The magnetization curve of a spin-½ Heisenberg strip with two sites, one triangle and five squares per cell

Each cell n ∈ ℤ has spins aₙ and bₙ of length ½ (ħ = 1), and

H = H₀ − h Sᶻ_total, with H₀ = Σₙ [aₙ·aₙ₊₁ + aₙ·bₙ₊₁ + bₙ·aₙ₊₂ + aₙ·aₙ₊₂ + bₙ·bₙ₊₂].

Bound M, the ground state's Sᶻ per cell, for h ≥ 0.

Bounds on energies, M and h are rounded outwards (lower ones down, upper ones up). Widths come from the printed bounds.

Let e(h) be the ground-state energy per cell. At h = 2.8, the translates of

K = 0.7 a₁·a₂ + 0.3 a₂·a₃ + 0.25 a₁·b₂ + 0.75 a₂·b₃ + b₁·a₃ + a₁·a₃ + b₁·b₃ − 0.9 aᶻ₁ − 0.7 aᶻ₂ − 1.2 aᶻ₃ − 1.35 bᶻ₁ − 0.1 bᶻ₂ − 1.35 bᶻ₃

add up to H. The lowest sectors of K begin at −2.3221 for total Sᶻ = 0 (20 states), −2.320 for 1 (15), −2.240 for 2 (6) and −1.55 for 3 (1). So e(2.8) ≥ −2.323.

Below, L ≤ e comes in the same way from clusters of up to eleven spins, with optimized weights. These are separate certificates, which are not printed, and L(2.8) = −2.093 improves on the bound from K. A matrix-product state with ⟨H₀⟩ ≤ ε and magnetization m (both rounded safely) gives e ≤ U = ε − hm, rounded up. Reversing all spins shows that M ≥ 0 for h > 0. A ground state at h is a trial state at h′, so (h′ − h)M ≤ U(h) − L(h′), and the best h′ on each side gives the last column. A cluster certificate proves M = 1 for h > 4.619.

h | ε | m | U | L | proved M
0 | −1.3174 | 0 | −1.3174 | −1.458 | within ±0.22
0.4 | −1.3103 | 0.0309 | −1.3226 | −1.473 | 0 to 0.29
0.8 | −1.2835 | 0.0752 | −1.3436 | −1.514 | 0 to 0.36
1.2 | −1.0909 | 0.25 | −1.3909 | −1.578 | 0 to 0.44
1.6 | −1.0909 | 0.25 | −1.4909 | −1.664 | 0.02 to 0.51
2 | −0.9558 | 0.3333 | −1.6224 | −1.778 | 0.09 to 0.58
2.4 | −0.5931 | 0.5 | −1.7931 | −1.909 | 0.17 to 0.65
2.8 | −0.5929 | 0.5 | −1.9929 | −2.093 | 0.27 to 0.72
3.2 | −0.105 | 0.6666 | −2.2381 | −2.31 | 0.41 to 0.78
3.6 | 0.1873 | 0.75 | −2.5127 | −2.568 | 0.52 to 0.85
4 | 0.4644 | 0.8208 | −2.8188 | −2.858 | 0.63 to 0.92
4.4 | 0.8447 | 0.9108 | −3.1628 | −3.188 | 0.76 to 0.97
4.8 | 1.25 | 1 | −3.55 | −3.55 | 1

The trial states stay at m ≈ 1/4 (1/4 of saturation) from h = 1.2 to 1.6, but with U − L up to 0.1871 there, M is held only loosely. The trial state at h = 1.2 has, averaged over n, ⟨aᶻₙ⟩ = 0.096, ⟨bᶻₙ⟩ = 0.154, ⟨aₙ·aₙ₊₁⟩ = −0.093, ⟨aₙ·bₙ₊₁⟩ = −0.285, ⟨bₙ·aₙ₊₂⟩ = −0.281, ⟨aₙ·aₙ₊₂⟩ = −0.223 and ⟨bₙ·bₙ₊₂⟩ = −0.208.

The trial states stay at m ≈ 1/2 (1/2 of saturation) from h = 2.4 to 2.8, but with U − L up to 0.1159 there, M is held only loosely. The trial state at h = 2.4 has, averaged over n, ⟨aᶻₙ⟩ = 0.189, ⟨bᶻₙ⟩ = 0.311, ⟨aₙ·aₙ₊₁⟩ = −0.054, ⟨aₙ·bₙ₊₁⟩ = −0.153, ⟨bₙ·aₙ₊₂⟩ = −0.153, ⟨aₙ·aₙ₊₂⟩ = −0.190 and ⟨bₙ·bₙ₊₂⟩ = −0.044.

At h = 1.6, the rows 0 and 2.8 give (−1.458 + 1.4909)/1.6 ≤ M ≤ (−1.4909 + 2.093)/1.2. That interval depends on the cluster (a run of sites in the order a₁, b₁, a₂, …) as follows. The row a₁…b₃ beats the −2.323 of K on the same cluster, because K has simple weights in place of the optimal ones.

best of up to three clusters of each length, by the sum of both L | L(0) | L(2.8) | M(1.6) | width, as a part of saturation | time
a₁…b₃ | −1.837 | −2.311 | 0 to 0.69 | 69% | 0.09 s
a₁…a₄ | −1.729 | −2.241 | 0 to 0.63 | 63% | 0.1 s
a₁…b₄ | −1.709 | −2.187 | 0 to 0.59 | 59% | 0.2 s
b₁…b₅ | −1.547 | −2.158 | 0 to 0.56 | 56% | 0.5 s
a₁…b₅ | −1.482 | −2.104 | 0.005 to 0.52 | 52% | 2 s
first table (up to 11 spins) | −1.458 | −2.093 | 0.02 to 0.51 | 49% | 2 s

The rounded table can't prove an exactly flat plateau, but it limits how wide one can be. A state of magnetization M has ⟨H₀⟩ ≥ L + hM for every row of the first table. To be a ground state it must lie at or below every trial energy, which is possible only between the fields listed here for chosen values of M.

M | ⟨H₀⟩ ≥ | lowest h | highest h
0 | −1.458 | 0 | (−1.0909 + 1.458)/0.25 ≤ 1.47
1/4 | −1.264 | (−1.264 + 1.3174)/0.25 ≥ 0.21 | (−0.5931 + 1.264)/(0.5 − 0.25) ≤ 2.69
1/2 | −0.693 | (−0.693 + 1.0909)/(0.5 − 0.25) ≥ 1.59 | (0.1873 + 0.693)/(0.75 − 0.5) ≤ 3.53